Casimir bounds for Cu₆ as a doubly bridged pair of triangles

All 6 sites are Cu²⁺ (s = 1/2). H = Σ J Sᵢ·Sⱼ over 8 bonds (model values, cm⁻¹):
J = 40 on 2–5, 3–4
J = 10 on 1–2, 1–3, 2–3, 4–5, 4–6, 5–6
Bound E₀, the lowest of its 64 energies, by splitting H into solvable pieces.

Bounds are rounded outwards (lower ones down, upper ones up). Gaps, the slack and its shares come from the printed numbers.

If H is a sum of pieces, E₀ is at least the sum of their lowest eigenvalues. S(A) sums the spins on the sites A, so S(A)² = Σ s(s+1) + 2Σ Sᵢ·Sⱼ. Two such spins of sizes a and b, coupled to c (written a ⊗ b → c), have S(A)·S(B) = [c(c+1) − a(a+1) − b(b+1)]/2. Images are under the 4 symmetries generated by (2 3)(4 5) and (1 6)(2 4)(3 5).

Minimizing each bond, E₀ ≥ −6×10×(1/2)×(1/2 + 1) − 2×40×(1/2)×(1/2 + 1) = −105. That would need S₂·S(1,3,5) = −3×0.75 = −2.25, below its minimum −1.25.

A star is a site with some of its neighbours. A linear program shares the couplings among stars:
  10 S₂·S(1,5) ≥ −10×(1/2)×(1 + 1) = −10; likewise S₃·S(1,4), S₄·S(3,6) and S₅·S(2,6)
  5 S₂·S(3,5) ≥ −5×(1/2)×(1 + 1) = −5; likewise S₃·S(2,4), S₄·S(3,5) and S₅·S(2,4)
  10 S₂·S₅ ≥ −10×(1/2)×(1/2 + 1) = −7.5; likewise S₃·S₄
Pairs in several pieces get their full J: 2×5 = 10 on 2–3; 3×10 + 2×5 = 40 on 2–5 (and pairs equivalent by symmetry). So E₀ ≥ −4×10 − 4×5 − 2×7.5 = −75. Triangles such as S(1,2,3)² gain nothing. Bicliques such as S(2,4)·S(3,5) gain nothing.

S(A)², S(B)² and S(A)·S(B) commute, so mixed pieces are solvable too, bonded or not:
  −S(2,5)·S(1,3,4) + 0.5 S(2,5)² + 1.5 S(1,3,4)² is least at 0 ⊗ 1/2 → 1/2: 0 + 0.5×0 + 1.5×0.75 = 1.125 [4 images]
  6 S₂·S(1,3,5) + S(1,3,5)² is least at 1/2 ⊗ 3/2 → 1: 6×(−1.25) + 3.75 = −3.75 [4 images]
  −4 S₁·S(4,5) + S(4,5)² is least at 1/2 ⊗ 1 → 3/2: −4×0.5 + 2 = 0 [2 images]
  20 S₂·S₅ ≥ −20×(1/2)×(1/2 + 1) = −15; likewise S₃·S₄
Pairs in several pieces get their full J: 6 + 3 + 2 − 1 = 10 on 1–2; 3 + 2 − 1 − 4 = 0 on 1–4; 2×6 + 2 − 4×1 = 10 on 2–3; 2×2 − 4×1 = 0 on 2–4; 20 + 2×6 + 2×3 + 2×1 = 40 on 2–5 (and pairs equivalent by symmetry). Subtract the squares' s(s+1) terms, 38×0.75 = 28.5. So E₀ ≥ 4×1.125 − 4×3.75 − 2×15 − 28.5 = −69.

Any state's mean energy bounds E₀ from above. A collinear state with 2, 4 down frustrates 1–3, 5–6 and gives −2×10 − 4×2.5 + 2×2.5 = −25. In a coupled state Sᵢ acts as gᵢS(A) (projection theorem), with g = 1 at first. Joining A to B adds the energy K times the product S(A)·S(B), where K = Σ J gᵢgⱼ over the bonds between them:
  S₃ with S₄, 1/2 ⊗ 1/2 → 0: product (0 − 0.75 − 0.75)/2 = −0.75, K = 40, energy −30.
  S₁ with S₆, 1/2 ⊗ 1/2 → 0: product (0 − 0.75 − 0.75)/2 = −0.75, K = 0, energy 0.
  S₂ with S₅, 1/2 ⊗ 1/2 → 0: product (0 − 0.75 − 0.75)/2 = −0.75, K = 40, energy −30.
So E₀ ≤ −2×30 = −60, with S = 0.

method | certified E₀ | relative gap to −64.3800
8 bonds | ≥ −105.000 | 63%
+ 18 stars | ≥ −75.000 | 16%
+ 2 triangles | ≥ −75.000 | 16%
+ 1 biclique | ≥ −75.000 | 16%
12 pieces as above | ≥ −69.000 | 7.2%
SDP, ⟨O†O⟩ ≥ 0 for O linear in the spins (6 moments, <0.1 s) | ≥ −82.501 | 28%
SDP, O quadratic (23 moments, <0.1 s) | ≥ −64.3801 | <0.001%
collinear | ≤ −25.000 | 61%
coupled | ≤ −60.000 | 6.8%
diagonalization (blocks ≤ 9, <0.1 s) | −64.3801 to −64.3800 | 0

Uncertified ⟨Sᵢ·Sⱼ⟩, averaged over images, in the ground state (coupled state in brackets): −0.177 (0.000) on 1–2, −0.054 (0.000) on 2–3, −0.703 (−0.750) on 2–5. The last split's slack, −64.38 + 69 = 4.62, divides among its pieces by how far their means in that state (from unrounded correlations) exceed their minima:
piece | mean | minimum | share with images
20 S₂·S₅ | −14.06 | −15 | 41%
6 S₂·S(1,3,5) + S(1,3,5)² | −3.336 | −3.75 | 36%
−4 S₁·S(4,5) + S(4,5)² | 0.30 | 0 | 13%
−S(2,5)·S(1,3,4) + 0.5 S(2,5)² + 1.5 S(1,3,4)² | 1.247 | 1.125 | 11%
Rounding makes the shares total 101%.

Diagonalization finds S = 0 for the ground state. It puts other total spins, led by 1, above −61.992, so at least 2.388 cm⁻¹ higher.